Vibrational levels v = 0 to 5 of ¹⁹F₂⁺

The ²Π state of ¹⁹F₂⁺, not rotating and with electron spin ignored, is modelled in cm⁻¹ on the whole line by

H = −9.388 d²/dx² + V, V = 33350y² + 600y⁴ − 800y⁵ + 700y⁶, y = 1 − e⁻ˣ < 1.

Here x = 2.3(r − 1.312) for a bond length r in Å, and the reduced mass 9.4992 u gives the kinetic coefficient K = 9.388. V was fitted to CCSD(T)/def2-TZVPP energies from 1.11 to 1.61 Å (rms error 2 cm⁻¹ about its unrounded minimum) and made to keep a single well outside that range; the rounded numbers define H.

Enclose the eigenvalues E₀ < … < E₅. Could a single Morse curve have these 6 levels? All claims are about this model, not about experiment.

Bounds, including derived ones and any figure marked "at least", are rounded outwards (lower ones down, upper ones up). Unless stated otherwise, widths and differences come from the printed numbers.

A lower bound on E₅ from a trial function needs one on E₆ first. The Morse curve M = 33500y² − 15 lies under V, since V − M ≈ 15 − 150y² + 600y⁴ − 800y⁵ + 700y⁶ is never negative for y ≤ 1 (Sturm's theorem). Its levels, 1121.602(v + ½) − 9.388(v + ½)² − 15, are lower bounds by the min–max principle: E₀ ≥ 543.4, E₁ ≥ 1646.2, E₂ ≥ 2730.3, E₃ ≥ 3795.6, E₄ ≥ 4842.1, E₅ ≥ 5869.8 and E₆ ≥ 6878.7.

As trial functions take φ_v = exp(−(59.19 − v)x − 59.7e⁻ˣ) L_v^(118.38 − 2v)(119.4e⁻ˣ), with L a Laguerre polynomial. They are the eigenfunctions of a Morse curve close to 33460(y − 0.000168)², and their mean energies ε and variances σ² are rational. Kato's inequalities, ε − σ²/(β − ε) ≤ E_v ≤ ε + σ²/(ε − α) for E_(v−1) ≤ α < ε < β ≤ E_(v+1), pass each level's best bound so far to its neighbour. Going down, the first step is 5878.36462 − 30.921/(6878.7 − 5878.36462) for E₅. Going up from E₀ ≤ 557.3328, the first step is 1658.15824 + 3.324/1100.82544 for E₁.

v | ε | σ² | lower | upper
0 | 557.33274 | 1.709 | 557.3311 | 557.3328
1 | 1658.15824 | 3.324 | 1658.1551 | 1658.1613
2 | 2740.68876 | 4.990 | 2740.6840 | 2740.6934
3 | 3804.90955 | 7.558 | 3804.9023 | 3804.9167
4 | 4850.80620 | 14.323 | 4850.7922 | 4850.8199
5 | 5878.36462 | 30.921 | 5878.3337 | 5878.3948

Lehmann's method uses all functions at once: if (H − λ)(H − 6878.7) is negative on a j-dimensional space, at least j levels lie between λ and 6878.7, and as at most 6 lie below that, E_(6−j) > λ. Take exp(−(54.19 + k)x − 59.7e⁻ˣ) for k = 0, …, N − 1, which span φ₀ to φ₅ at N = 6. With Ritz values from above, the widths, in parts per million of the fundamental (1101 cm⁻¹), are as follows. The first row is the table above, and the others are taken before rounding. Only the first row's time includes optimizing the exponents.

functions | E₀ | E₁ | E₂ | E₃ | E₄ | E₅ | time
one each | 1.5 | 5.6 | 8.5 | 13 | 25 | 55 | 600 ms
N = 6 | 0.0041 | 0.069 | 0.43 | 1.6 | 5.7 | 27 | 7 ms
N = 10 | <0.001 | <0.001 | <0.001 | <0.001 | 0.0081 | 0.050 | 10 ms
N = 14 | <0.001 | <0.001 | <0.001 | <0.001 | <0.001 | <0.001 | 20 ms

Combining the same 6 functions divides the width by 370 for E₀, and by 2.0 for E₅. To these digits no ε falls below its level, though only that of φ₀ is an upper bound in general. The best of these enclosures for ¹⁹F₂⁺, rounded outwards, are:

v | E_v | E_v − 2E_(v−1) + E_(v−2)
0 | [557.3317, 557.3318] | –
1 | [1658.1574, 1658.1575] | –
2 | [2740.6885, 2740.6886] | [−18.2948, −18.2944]
3 | [3804.9093, 3804.9094] | [−18.3105, −18.3101]
4 | [4850.8039, 4850.8040] | [−18.3264, −18.3260]
5 | [5878.3572, 5878.3573] | [−18.3415, −18.3411]

A Morse spectrum has equal second differences, so these levels are not one. Extrapolating it from the lowest three gives 10E₂ − 15E₁ + 6E₀ for v = 5. That lies in [5878.5127, 5878.5158], and is too high by at least 0.15 cm⁻¹.

Gaps and ratios use the printed bounds unless stated. Intermediate decimals and uncertified values are each rounded from full precision.